Temple and Schur bounds for Mn₅ as a strip of 3 edge-sharing triangles

Sites 1, 2, 4, 5 are Mn³⁺ (s = 2); site 3 is Mn⁴⁺ (s = 3/2). H = Σ J Sᵢ·Sⱼ over 7 bonds (model values, cm⁻¹):
J = 30 on 1–3, 3–5
J = 20 on 2–3, 3–4
J = 6 on 1–2, 4–5
J = 5 on 2–4
Bound E(S), the lowest energy of total spin S, and find the ground state's spin.

Bounds are rounded outwards (lower ones down, upper ones up), and the squared elements w and the terms of Schur's sum are rounded up. Errors and differences come from the printed numbers.

With S(…) summing spins, H is H₀ = 6 S₁·S₂ + 6 S₄·S₅ + 20 S(1,2,4,5)·S₃ plus V = 10 S₁·S₃ + 5 S₂·S₄ + 10 S₃·S₅. If S(1,2), S(4,5) and S(1,2,4,5) have spins a, b and c, H₀ has Kambe's levels ε = 3 a(a+1) + 3 b(b+1) − 10 c(c+1) + 10 S(S+1) − 109.5. Piece by piece,
  10 S₃·S(1,5) ≥ −10×(3/2)×(4 + 1) = −75
  5 S₂·S₄ ≥ −5×2×(2 + 1) = −30
So V ≥ −75 − 30 = −105.

By Weyl, a sector's nth level is at least its nth ε − 105; ρ is this bound for n = 2. Its first Kambe state has ⟨H⟩ = η ≥ E, where each bond of V adds J × projection factors × the dot product of the groups it joins. V's squared elements w to other states follow from 6j symbols, and only nonzero ones are listed. Temple gives E ≥ η − Σw/(ρ − η) if η < ρ. The Schur complement gives E ≥ L if L < ρ and Σ w/(ε − 105 − L) ≤ η − L.

S = 13/2, 20 multiplets: (a, b, c) = (4, 4, 8) at ε = −222, (3, 4, 7) at −86, (4, 3, 7) at −86, (4, 4, 7) at −62, …
  η = −222 + 10×(1/4)×(−27/2) + 5×(1/2)×(1/2)×16 + 10×(1/4)×(−27/2) = −269.5, and ρ = −191.
  To (3, 4, 7) at −86: w = 10²×221/160 < 138.2
  To (4, 3, 7) at −86: w = 10²×221/160 < 138.2
  Temple: E ≥ −269.5 − 276.4/78.5 ≥ −273.03.
  Schur: L = −272.88 works, as 138.2/81.88 + 138.2/81.88 ≤ 1.688 + 1.688 = 3.376 ≤ 3.38.

S = 11/2, 34 multiplets: (a, b, c) = (3, 4, 7) at ε = −216, (4, 3, 7) at −216, (4, 4, 7) at −192, (3, 3, 6) at −100, …
  η = −216 + 10×(3/14)×(−12) + 5×(1/2)×(1/2)×12 + 10×(2/7)×(−12) = −261. The lowest ε is degenerate, so Weyl's E ≥ −321 stands.

S = 9/2, 48 multiplets: (a, b, c) = (3, 3, 6) at ε = −210, (2, 4, 6) at −204, (4, 2, 6) at −204, (3, 4, 6) at −186, …
  η = −210 + 10×(1/4)×(−21/2) + 5×(1/2)×(1/2)×9 + 10×(1/4)×(−21/2) = −251.25, and ρ = −309.
  To (2, 4, 6) at −204: w = 5²×12/7 < 42.86
  To (4, 2, 6) at −204: w = 5²×12/7 < 42.86
  To (3, 4, 6) at −186: w = (2×5 + 10)²×21/64 = 131.25
  To (4, 3, 6) at −186: w = (10 + 2×5)²×21/64 = 131.25
  To (4, 4, 6) at −162: w = 5²×15/112 < 3.349
  To (2, 3, 5) at −108: w = 10²×351/154 < 228
  To (3, 2, 5) at −108: w = 10²×351/154 < 228
  To (3, 4, 5) at −66: w = 10²×45/4928 < 0.9132
  To (4, 3, 5) at −66: w = 10²×45/4928 < 0.9132
  Temple fails, as η ≥ ρ.
  Schur: L = −311.05 works, as 42.86/2.05 + 42.86/2.05 + 131.25/20.05 + 131.25/20.05 + 3.349/44.05 + 228/98.05 + 228/98.05 + 0.9132/140.05 + 0.9132/140.05 ≤ 20.908 + 20.908 + 6.547 + 6.547 + 0.077 + 2.326 + 2.326 + 0.007 + 0.007 = 59.653 ≤ 59.8.

S = 7/2, 58 multiplets: (a, b, c) = (2, 3, 5) at ε = −198, (3, 2, 5) at −198, (1, 4, 5) at −186, (4, 1, 5) at −186, …
  η = −198 + 10×(1/5)×(−9) + 5×(1/2)×(1/2)×6 + 10×(3/10)×(−9) = −235.5. The lowest ε is degenerate, so Weyl's E ≥ −303 stands.

Diagonalization certifies −271.07690 ≤ E(13/2) ≤ −271.07689. Errors from that upper end, relative to η − E ≈ −269.5 + 271.07689 = 1.57689, with Schur and Ritz keeping the lowest Kambe states exactly:
  Weyl: ≥ −327 (3546%)
  Temple: ≥ −273.03 (124%)
  1 state: ≥ −272.88 (114%), ≤ −269.5 (100%)
  3 states: ≥ −271.092 (0.96%), ≤ −271.055 (1.4%)
  5 states: ≥ −271.0826 (0.36%), ≤ −271.0673 (0.61%)
  9 states: ≥ −271.07702 (<0.01%), ≤ −271.07667 (0.014%)
Second-order perturbation theory, −269.5 − 138.2/136 − 138.2/136 ≈ −271.53, is too low by 29% of η − E.

For other spins Weyl gives E(5/2) ≥ −291 from (2, 2, 4), E(3/2) ≥ −273 from (1, 2, 3), E(1/2) ≥ −255 from (1, 1, 2), and no less for the rest. Schur improves that to E(5/2) ≥ −289.89. That leaves S = 3/2, 5/2, 7/2, 9/2, 11/2 and 13/2 open. With every sector diagonalized, E(9/2) ≤ −278.749 and any other spin has E ≥ −277.586, so 9/2 is lowest, by at least 1.163 cm⁻¹.